Free energy of the Ising model with three-spin terms on the kagome lattice

The infinite kagome lattice has sites A, B and C in each cell (x,y). The bonds are A–B, A–B(−1,0), A–C, A–C(0,−1), B–C, B–C(1,−1) and their translates, where a bare letter means cell 0. Each site has a spin + or −, and δᵢⱼ is 1 for equal spins and 0 otherwise. Likewise uᵢ = 1 marks a + spin, and tᵢⱼₖ = 1 three spins whose product is +. The Boltzmann weight has a factor 2^δᵢⱼ for each bond and (5/3)^(tᵢⱼₖ) for each triangle of bonds. Z sums these weights on a box of N sites with free boundaries. Bound p = lim (ln Z)/N, which is −βf per site.

Bounds are rounded outwards (lower ones down, upper ones up). Gaps and percentages come from the printed numbers.

Give the states +, − independent probabilities (29/30, 1/30) on every site. By Gibbs–Bogoliubov, p is at least any state's entropy plus its mean log weight, here 0.14614 + 1.87111 ln 2 + 0.60435 ln(5/3), so p ≥ 1.7518.

Order the sites by y, then x, then letter, and write the weight as a product of one factor W per site, which depends on that site and on a few earlier ones, its shield. Summing over the last site turns its W into a number R(shield), and so on backwards, so each site multiplies Z by between min R and max R. Moving a positive factor from some sites in one W to their translates in another leaves p unchanged, and can make R more even. Each site is numbered 0, and its shield 1, 2, … is the first k of its list.
A: B(−1,0), C(0,−1), C(1,−1), C(−1,0), C(2,−1), C(−2,0), C(3,−1), C(−3,0), C(4,−1), C(−4,0)
B: A, C(1,−1), C(2,−1), C(−1,0), C(3,−1), C(−2,0), C(4,−1), C(−3,0), C(5,−1), C(−4,0)
C: B, A, C(−1,0), C(2,−1), C(−2,0), C(1,−1), C(3,−1), C(−3,0), C(4,−1), C(−4,0)

With nothing moved, only the sites that interact with site 0 matter.
A: W = 2^(δ₀₁ + δ₀₂) · (5/3)^(t₀₁₂), so R(++) = 20/3 + 1 = 23/3, R(+−) = R(−+) = 2 + 10/3 = 16/3, R(−−) = 5/3 + 4 = 17/3.
B: W = 2^(δ₀₁ + δ₀₂), so R(++) = R(−−) = 4 + 1 = 5, R(+−) = R(−+) = 2×2 = 4.
C: W = 2^(δ₀₁ + δ₀₂) · (5/3)^(t₀₁₂), so R(++) = 20/3 + 1 = 23/3, R(+−) = R(−+) = 2 + 10/3 = 16/3, R(−−) = 5/3 + 4 = 17/3.
Hence 16/3 × 4 × 16/3 ≤ e^(3p) ≤ 23/3 × 5 × 23/3, and 1.578 ≤ p ≤ 1.895.

At k = 2, move factors from 1,2 of A to 0,2 of B; 1,2 of C to 0,1 of B; 1 of A to 0 of B; 2 of A to 0 of C; 2 of C to 0 of A and 1 of C to 0 of B.
A: W = 2^(δ₀₁ + δ₀₂) · (5/3)^(t₀₁₂) · (7/9)^δ₁₂ · (4/5)^(−u₀ + u₁ + u₂), so R(++) = 112/27 + 112/225 = 3136/675, R(+−) = R(−+) = 2 + 8/3 = 14/3, R(−−) = 175/108 + 28/9 = 511/108.
B: W = 2^(δ₀₁ + δ₀₂) · (9/7)^(δ₀₁ + δ₀₂) · (5/4)^(2u₀), so R(++) = 2025/196 + 1 = 2221/196, R(+−) = R(−+) = 225/56 + 18/7 = 369/56, R(−−) = 25/16 + 324/49 = 6409/784.
C: W = 2^(δ₀₁ + δ₀₂) · (5/3)^(t₀₁₂) · (7/9)^δ₁₂ · (5/4)^(u₀ − u₁ − u₂), so R(++) = 112/27 + 112/225 = 3136/675, R(+−) = R(−+) = 2 + 8/3 = 14/3, R(−−) = 175/108 + 28/9 = 511/108.
Hence 3136/675 × 369/56 × 3136/675 ≤ e^(3p) ≤ 511/108 × 2221/196 × 511/108, and 1.652 ≤ p ≤ 1.846.

Next, arbitrary moved factors are optimized for each side separately, the lower one by a local search. The upper bound is then the Markov entropy decomposition, which replaces the entropy per site by that of a site given its shield. Gaps are relative to Δ = p − 1.5566, the gain over uniformly random states, which is 0.217 at the midpoint of the best bounds.
k | shield states | p ≥ | p ≤ | gap/Δ | time
2 | 12 | 1.769 | 1.809 | 18% | 0.1 s
3 | 24 | 1.7722 | 1.7807 | 3.9% | 0.1 s
4 | 48 | 1.7732 | 1.7778 | 2.1% | 0.1 s
5 | 96 | 1.7735 | 1.7754 | 0.88% | 0.2 s
6 | 192 | 1.77370 | 1.77437 | 0.31% | 0.3 s
7 | 384 | 1.77376 | 1.77392 | 0.074% | 0.5 s
8 | 768 | 1.773774 | 1.773870 | 0.044% | 2 s
9 | 1,536 | 1.773782 | 1.773803 | 0.0097% | 8 s
10 | 3,072 | 1.773784 | 1.773799 | 0.0069% | 55 s

Adding C(4,−1) for A, C(5,−1) for B and C(4,−1) for C at k = 9 divides the gap by 4.6, while adding C(−4,0) for A, C(−4,0) for B and C(−4,0) for C at k = 10 removes 29% of it. At k = 7, the upper bound is 1.895 with nothing moved, 1.8323 with one-site factors, 1.77923 with pairs, 1.77396 with triples and 1.77392 with four-site factors, as with all factors.

The local distribution that attains the k = 10 upper bound has, uncertified, ⟨δᵢⱼ⟩ = 0.867 and ⟨tᵢⱼₖ⟩ = 0.853, against 0.936 and 0.907 in the product state. With the weight (5/3)^(tᵢⱼₖ) changed to w^(tᵢⱼₖ), w = 500/303 gives p ≤ 1.768152 and w = 101/60 gives p ≤ 1.779468. As p is convex in ln w, with slope (2/3)⟨tᵢⱼₖ⟩, chords to p ≥ 1.773784 prove 0.8490 ≤ ⟨tᵢⱼₖ⟩ ≤ 0.8569, averaged over triangles.